A sum of squares for two coupled anharmonic coordinates

(a) A particle in two dimensions has H = −∇² + V with V = x⁴/4 + xy + 2y² (ħ²/2m = 1). E₀ is its lowest energy. Enclose E₀ between a sum of squares and a Gaussian.
(b) As in (a), with V = 4x⁴ + xy + 2y².

Bounds are rounded outwards (lower ones down, upper ones up). Gaps and percentages come from the rounded numbers as printed.

(a) For any real vector field W, H = ΣAᵢ†Aᵢ + U with Aᵢ = ∂ᵢ + Wᵢ and U = V + div W − |W|². So E₀ ≥ min U.

W = (2x/3, 2y/3) has div W = 4/3 and |W|² = 4x²/9 + 4y²/9, so
  U = x⁴/4 − 4x²/9 + xy + 14y²/9 + 4/3
    = (1/4)(x² − 11/9)² + (1/6)(x + 3y)² + y²/18 + 311/324
and E₀ ≥ 311/324 > 0.959.

W = (x/2, y) has div W = 3/2 and |W|² = x²/4 + y², so
  U = x⁴/4 − x²/4 + xy + y² + 3/2
    = (1/4)(x² − 1)² + (1/4)(x + 2y)² + 5/4
and E₀ ≥ 5/4 = 1.25.

W = (5x/8 + y/4, x/4 + 11y/8) has div W = 2 and |W|² = 29x²/64 + xy + 125y²/64, so
  U = x⁴/4 − 29x²/64 + 3y²/64 + 2
    = (1/4)(x² − 29/32)² + 3y²/64 + 7351/4096
and E₀ ≥ 7351/4096 > 1.794.

Upper bound. Let ψ² be Gaussian with covariance C = [[α, κ], [κ, β]] and mean 0, so that its kinetic energy is tr C⁻¹/4. Here ⟨V⟩ = 3α²/4 + κ + 2β. With α = 2/3, β = 1/3 and κ = −1/12, E₀ ≤ (12/31 + 24/31) + (1/3 − 1/12 + 2/3) = 773/372 < 2.078.

So 1.794 ≤ E₀ ≤ 2.078, a gap of 14% of the zero-point energy (2.05). Numerically (uncertified) E₀ ≈ 2.0359. On the same scale the lower bounds 0.959, 1.250 and 1.794 miss it by 53%, 38% and 12%, and the upper by 2.1%.

(b) W = (4x/3, 4y/3) has div W = 8/3 and |W|² = 16x²/9 + 16y²/9, so
  U = 4x⁴ − 16x²/9 + xy + 2y²/9 + 8/3
    = 4(x² − 7/18)² + (4/3)(x + 3y/8)² + 5y²/144 + 167/81
and E₀ ≥ 167/81 > 2.06.

W = (3x/2, 5y/4) has div W = 11/4 and |W|² = 9x²/4 + 25y²/16, so
  U = 4x⁴ − 9x²/4 + xy + 7y²/16 + 11/4
    = 4(x² − 3/8)² + (3/4)(x + 2y/3)² + 5y²/48 + 35/16
and E₀ ≥ 35/16 > 2.18.

W = (17x/10 + 3y/20, 3x/20 + 7y/5) has div W = 31/10 and |W|² = 233x²/80 + 93xy/100 + 793y²/400, so
  U = 4x⁴ − 233x²/80 + 7xy/100 + 7y²/400 + 31/10
    = 4(x² − 3/8)² + (7/80)(x + 2y/5)² + 7y²/2000 + 203/80
and E₀ ≥ 203/80 > 2.53.

Upper bound. Here ⟨V⟩ = 12α² + κ + 2β. With α = 1/5, β = 2/5 and κ = 0, E₀ ≤ (5/4 + 5/8) + (12/25 + 4/5) = 631/200 < 3.16.

So 2.53 ≤ E₀ ≤ 3.16, a gap of 20% of the zero-point energy (3.09). Numerically (uncertified) E₀ ≈ 3.086. On the same scale the lower bounds 2.06, 2.18 and 2.53 miss it by 33%, 29% and 18%, and the upper by 2.4%.